Spectral gap of a quantum graph with seven vertices and twelve wires

The wires are AB, AC, AE, BD, BG, CE, CF, CG, DE, DF, EG, FG of length 1. The Hamiltonian is −d²/dx², with ψ continuous and outgoing slopes that add up to zero at each vertex, so λ₁ = 0. Bound the gap λ₂. Which wire's length matters most?

Bounds are rounded outwards (lower ones down, upper ones up). Percentages and ratios come from the printed bounds.

No single cut disconnects the graph, so rearrangement compares it with a ring of the same length 12: λ₂ ≥ π²/36 ≥ 0.274.

From above, take ψ linear on each wire, with A = −10, B = −4, C = 0, D = 4, E = −3, F = 10, G = 3.

wire | ℓ | ∫ψ′² | ∫ψ | ∫ψ²
AB | 1 | 36 | −7 | 52
AC | 1 | 100 | −5 | 100/3
AE | 1 | 49 | −13/2 | 139/3
BD | 1 | 64 | 0 | 16/3
BG | 1 | 49 | −1/2 | 13/3
CE | 1 | 9 | −3/2 | 3
CF | 1 | 100 | 5 | 100/3
CG | 1 | 9 | 3/2 | 3
DE | 1 | 49 | 1/2 | 13/3
DF | 1 | 36 | 7 | 52
EG | 1 | 36 | 0 | 3
FG | 1 | 49 | 13/2 | 139/3
all | 12 | 586 | 0 | 859/3

Its mean is zero, so λ₂ ≤ 586/(859/3) = 1758/859 ≤ 2.047.

On all such functions, ∫ψ′² − 1.8∫ψ² has the diagonal (1.2, 1.2, 1.6, 1.2, 1.6, 1.2, 1.6) and the off-diagonals −1.3 for ℓ = 1. Of its pivots 1.20, −0.208, 9.71, 1.36, 3.65, 0.722, 2.12, one is negative, so these functions' gap exceeds 1.8. The rest of a general ψ vanishes at the vertices, adds its energy without a cross term, and costs at least π². By Cauchy–Schwarz, 1/λ₂ ≤ 1/1.8 + 1/π², so λ₂ ≥ 1.522. Dividing the wires into equal elements, the same two arguments give:

length | nodes | lower | upper | width/upper | time
1 | 7 | 1.69 | 2.05 | 18% | 2 ms
1/2 | 19 | 1.757 | 1.840 | 4.5% | 2 ms
1/4 | 43 | 1.769 | 1.790 | 1.2% | 4 ms
1/8 | 91 | 1.7719 | 1.7770 | 0.29% | 8 ms

On a wire of length ℓ, a solution of energy k² is fixed by its end values, which allows an exact count. The number of levels below k² is Σ⌊kℓ/π⌋ plus the number of negative Gaussian pivots of the vertex matrix with diagonal Σ cot kℓ and off-diagonals −1/sin kℓ.

Here every kℓ is below π, so only the pivots count.

k | pivots, A to G | count
1.3314 | 0.732, −0.715, 2.46, 0.448, 1.37, 0.115, 0.0079 | 1
1.3315 | 0.732, −0.716, 2.46, 0.448, 1.37, 0.114, −0.00043 | 2

The count alone gives 1.77262 ≤ λ₂ ≤ 1.77290, and its lower bound is 6.5 times the first one.

Shortening a wire cannot lower λ₂. Here each in turn loses a length of 1/2.

wire | trial ψ at its vertices | new λ₂ ≥ | new λ₂ ≤ | change of midpoint
AC | −10, 0 | 1.9475 | 1.9476 | +9.9%
CF | 0, 10 | 1.9475 | 1.9476 | +9.9%
BD | −4, 4 | 1.8529 | 1.8530 | +4.5%
AE | −10, −3 | 1.8431 | 1.8432 | +4.0%
BG | −4, 3 | 1.7919 | 1.7921 | +1.1%
DE | 4, −3 | 1.7919 | 1.7921 | +1.1%
FG | 10, 3 | 1.8431 | 1.8432 | +4.0%
AB | −10, −4 | 1.9880 | 1.9881 | +12%
DF | 4, 10 | 1.9880 | 1.9881 | +12%
EG | −3, 3 | 1.8211 | 1.8212 | +2.7%
CE | 0, −3 | 1.7917 | 1.7918 | +1.1%
CG | 0, 3 | 1.7917 | 1.7918 | +1.1%

Among these, the largest rise is 12%, for AB or DF.